⁶³Ni in the p3/2–f5/2–p1/2–g9/2 shell model with a Gaussian force

⁶³Ni is modelled as seven neutrons outside an inert ⁵⁶Ni core, in the finite basis of the orbits 1p3/2, 0f5/2, 1p1/2 and 0g9/2 at ε = 0, 0.8, 1.1 and 3.5 MeV. They interact only through the force v exp(−r₁₂²/(0.8 b)²), for oscillator orbitals of length b, with v = −40 MeV in spin singlets and 8 MeV in triplets. Bound the ground-state energy E, the lowest of 13,379 levels.

Bounds are rounded outwards (lower ones down, upper ones up). Gaps come from the printed numbers, and each set of other percentages is rounded to sum to 100%, counting any unlisted rest.

Some diagonal elements of the interaction V, in MeV:
p3/2–p3/2, J = 0, 2: −1.52, −0.36
p3/2–f5/2, J = 1…4: 0.20, −0.05, 0.01, −0.56
p3/2–p1/2, J = 1, 2: 0.15, −0.87
f5/2–f5/2, J = 0, 2, 4: −1.25, −0.37, −0.13
f5/2–p1/2, J = 2, 3: −0.49, 0.06
p1/2–p1/2, J = 0: −0.69
Between J = 0 pairs in p3/2, f5/2, p1/2, g9/2, V ≈ [−1.52, −0.61, −1.18, −0.73; −0.61, −1.25, −0.39, −1.53; −1.18, −0.39, −0.69, −0.55; −0.73, −1.53, −0.55, −1.48].

Average over all determinants of (p3/2)⁴ (f5/2)³. Pair counts times means of the unrounded V are 6·(−0.5552) for p3/2–p3/2, 12·(−0.1909) for p3/2–f5/2 and 3·(−0.2857) for f5/2–f5/2. With Σε = 2.4, this centroid gives E ≤ −4.07.

H is the sum over 21 pairs of V + (ε₁ + ε₂)/6, whose lowest eigenvalues are at least −3.369 (J = 0⁺), −1.589 (J = 2⁺), −1.116 (J = 0⁺) and −0.568 (J = 4⁺). So E ≥ 21·(−3.369) ≥ −70.75. By Sasaki's bound one pair state holds at most (7 − 1)/2 = 3 pairs, so filling the multiplets gives E ≥ 3·(−3.369) + 15·(−1.589) + 3·(−1.116) ≥ −37.29.

Minimizing ⟨H⟩ over two-body density matrices that obey necessary conditions gives a lower bound. Coupled to good angular momentum, the matrix has 65 entries. D, Q and G require ⟨O†O⟩ ≥ 0 for O = aa, a†a† and a†a, and T1 and T2 require ⟨O†O + OO†⟩ ≥ 0 for a†a†a† and a†a†a, in blocks labelled by the rank and parity of O. Where a row's optimum clearly violates a block not yet imposed, one is named.
conditions | blocks, largest size | E ≥ | gap | violated eigenvalue | time
D | 13, 6 | −70.74 | 2307% | G(1⁺): −3.1 | 30 ms
DQ | 26, 6 | −70.38 | 2294% | G(1⁺): −2.5 | 50 ms
DG | 29, 9 | −8.19 | 49% | Q(0⁺): −0.18 | 70 ms
DQG | 42, 9 | −8.14 | 47% | T2(3/2⁻): −0.029 | 0.1 s
+T1 | 63, 16 | −8.14 | 47% | T2(3/2⁻): −0.022 | 0.2 s
+T2 | 88, 50 | −8.01 | 42% | – | 0.9 s
From above, Hartree–Fock (0.2 s) gives −6.07 and diagonalization in the better parity sector (6,700 states, 0.2 s) gives −6.84. So −8.01 ≤ E ≤ −6.84 MeV, with the lower bound from the +T2 row, whose own certificate isn't printed. Gaps to that upper bound are shares of 2.77 MeV, the trial state's gain below the centroid.

In the trial state, the DQG certificate's squares make up its gap of 1.30 MeV (G 94%, D 6%, Q under 1%). Of its 16 G blocks, these matter most. Listed, from unrounded values, are the lowest eigenvalue at the DQ optimum, the MeV lost if the block is dropped, its squares' value in the trial state, and the main transitions in its leading square.
block | eigenvalue | loss | value | transitions
(1⁺) | −2.50 | 6.9 | 0.50 | 91% g9/2→g9/2, 5% p3/2→p3/2
(3⁺) | −2.50 | 0.47 | 0.34 | 97% g9/2→g9/2
(2⁻) | −1.27 | 0.096 | 0.10 | 92% g9/2→f5/2, 8% f5/2→g9/2
(3⁻) | −1.46 | 0.053 | 0.04 | 56% g9/2→p3/2, 39% g9/2→f5/2, 4% f5/2→g9/2
(4⁻) | −1.46 | 0.049 | 0.06 | 34% g9/2→p3/2, 32% g9/2→f5/2, 28% g9/2→p1/2
(2⁺) | −2.50 | 0.037 | 0.14 | 30% p1/2→p3/2, 25% f5/2→p1/2, 23% f5/2→p3/2
(5⁻) | −1.46 | 0.0077 | 0.03 | 75% g9/2→f5/2, 16% g9/2→p1/2, 6% f5/2→g9/2

The orbits' occupations (uncertified), and the number of pairs in the fullest J = 0 state, with I the total spin:
optimum | p3/2 | f5/2 | p1/2 | g9/2 | pairs | ⟨I²⟩
DQ | 2.00 | 2.22 | 1.00 | 1.78 | 21.00 | −359.0
DQG | 3.50 | 1.86 | 1.36 | 0.28 | 1.74 | 0.0
+T1 | 3.50 | 1.88 | 1.34 | 0.28 | 1.76 | 0.0
+T2 | 3.51 | 1.87 | 1.36 | 0.26 | 1.76 | 0.3
Hartree–Fock | 3.99 | 1.02 | 1.99 | 0 | 1.00 | 8.8
diagonalization | 3.65 | 1.71 | 1.49 | 0.15 | 1.30 | 8.8
The +T2 optimum is still no state, as an odd number of nucleons has ⟨I²⟩ ≥ 3/4.

With ⟨H⟩ ≤ −6.84 added, the last rung proves that the lowest state has, on average, 2.07 to 4.00 nucleons in p3/2, 0.68 to 3.78 in f5/2, 0.07 to 2.00 in p1/2 and 0.00 to 1.16 in g9/2.